Anharmonic zero-point energy of dichloroarsine

In dimensionless normal coordinates q ∈ ℝ⁶, without rotational and Coriolis terms, model dichloroarsine (SMILES Cl[AsH]Cl) by H = Σωᵢ(pᵢ² + qᵢ²)/2 + V₃ + V₄ + 1.5Σqᵢ⁶, with pᵢ = −i∂ᵢ. In cm⁻¹, ω₁ = 2139 (As–H stretch), ω₂ = 770 (bend), ω₃ = 738 (bend), ω₄ = 397 (As–Cl stretch), ω₅ = 380 (As–Cl stretch) and ω₆ = 151 (bend), and

V₃ = −205q₁³ − 27q₁²q₃ + 163q₁q₂² + 42q₁q₂q₅ + 175q₁q₃² − 40q₁q₃q₄ − 41q₂²q₃ − 17q₂²q₄ + 33q₂q₃q₅ − 11q₄³ − 38q₄q₅²,
V₄ = 26q₁⁴ − 80q₁²q₂² − 82q₁²q₃² − 1.4q₁²q₄² − 1.1(q₁²q₅² + q₃²q₆²) + 7.4q₂⁴ + 19q₂²q₃² + 0.5q₂²q₄² + 0.99q₂²q₅² − 1.8q₂²q₆² + 8.2q₃⁴ + 0.7q₃²q₄² + 0.45q₄⁴ + 3.3q₄²q₅² − 0.82q₄²q₆² + 0.53q₅⁴ − 0.88q₅²q₆².

These are the leading terms, rounded, of a fit to B3LYP/def2-TZVPP gradients, and the sextic wall is added by hand. Bound the lowest eigenvalue E. All claims are about this model, not about experiment.

Bounds, including any figure marked "at least", are rounded outwards (lower ones down, upper ones up), and the threshold for t is rounded up. Widths and percentages come from the printed numbers.

The wall is needed. Without it, the potential along q = t(1, 0, 1, 0, 0, 0) is 1438.5t² − 57t³ − 47.8t⁴, negative beyond t = 4.93, so a wave packet moved out there has arbitrarily low energy.

The harmonic ground state has energy 2287.5, plus ¾(26 + 7.4 + 8.2 + 0.45 + 0.53) + ¼(−80 − 82 − 1.4 − 2.2 + 19 + 0.5 + 0.99 − 1.8 + 0.7 + 3.3 − 0.82 − 0.88) = −4.2175 from V₄ and 16.875 from the wall. So E ≤ 2300.1575. At second order, V₃'s mean slopes lower this by 138.5²/4278 + 34²/1476 + 44²/794 = 7.705, and its three-quantum states by 9.682 (4.912 from q₁³). The result, 2282.771, is no bound.

For polynomials Wᵢ(q), ‖(∂ᵢ + Wᵢ)ψ‖² ≥ 0 says that pᵢ² ≥ ∂ᵢWᵢ − Wᵢ². So E ≥ L if the potential plus Σωᵢ(∂ᵢWᵢ − Wᵢ²)/2 − L is a sum of squares. A semidefinite program finds W and Gram matrices of sizes 36, 26, 14 and 8, which are then made exact and checked. The slack is the distance from L to the best upper bound, 2282.09, relative to the 18.1 by which the harmonic state lies above that.

terms in Wᵢ | coefficients | L | slack | time
linear | 17 | 1507.4 | 4280% | 700 ms
linear, and qᵢ², qᵢ³ | 26 | 1983.7 | 1650% | 500 ms
any quadratic (without qᵢ³) | 62 | 1921.5 | 1990% | 600 ms
cubic in qᵢ and one other mode | 102 | 2248.7 | 184% | 700 ms
any cubic | 174 | 2274.2 | 44% | 1.2 s

Ritz's method gives E ≤ 2291.93 with up to 2 quanta (28 states), 2282.25 with up to 4 quanta (210 states), 2282.13 with up to 6 quanta (924 states) and 2282.09 with up to 10 quanta (8008 states).

The last certificate's largest terms are

W₁ ≈ 0.99q₁ − 0.095q₁² − 0.057 + 0.041q₃²
W₂ ≈ 0.998q₂ + 0.109q₁q₂ − 0.048q₁²q₂ − 0.038q₂q₃
W₃ ≈ 0.997q₃ + 0.118q₁q₃ − 0.049q₁²q₃ − 0.036
W₄ ≈ 1.008q₄ − 0.072 − 0.031q₅² − 0.026q₄²
W₅ ≈ 1.008q₅ − 0.064q₄q₅ + 0.035q₂q₃ + 0.015q₁q₂
W₆ ≈ 1.02q₆ + 0.027q₆³ − 0.012q₂²q₆ − 0.008q₃²q₆

To first order, −205q₁³ calls for 3·(−205)/6417 = −0.096 as the coefficient of q₁² in W₁; the optimum has −0.095. The dual program is a relaxation: it minimizes the energy over moments of q that obey just these inequalities. The next table gives the fall in L when one Wᵢ alone is kept linear, and uncertified moments for linear W / cubic W / the best Ritz state.

mode | loss | ⟨q⟩ | ⟨q²⟩ | ⟨q⁴⟩
1 (2139) | 210 | −0.110 / 0.066 / 0.064 | 0.846 / 0.528 / 0.521 | 10.52 / 0.81 / 0.83
2 (770) | 4.6 | 0 | 0.893 / 0.504 / 0.499 | 11.97 / 0.78 / 0.74
3 (738) | 4.9 | 0.091 / 0.047 / 0.046 | 0.924 / 0.503 / 0.498 | 12.44 / 0.77 / 0.73
4 (397) | 4.4 | 0.024 / 0.104 / 0.099 | 0.554 / 0.502 / 0.494 | 1.73 / 0.75 / 0.72
5 (380) | 1.5 | 0 | 0.535 / 0.492 / 0.485 | 2.20 / 0.72 / 0.69
6 (151) | 1.4 | 0 | 0.500 / 0.479 / 0.468 | 0.81 / 0.69 / 0.63

Of the first row's slack, the second row (one-mode terms) removes 61%, and the fourth (those and pairs of modes) 96%. For this model of dichloroarsine, 2274.2 ≤ E ≤ 2282.09, a width of 0.35% of E. The harmonic value 2287.5 is too high by at least 5.4, and the second-order one is too high by at least 0.68. With the wall raised from 1.5, the same methods give [2293, 2311] (width 18) at 4.5 and [2349, 2386] (width 37) at 15.

Gaps and ratios use the printed bounds unless stated. Intermediate decimals and uncertified values are each rounded from full precision, but the second-order result uses the printed terms. The final lower bound is the row 'any cubic', and needs its whole certificate, not just the terms printed.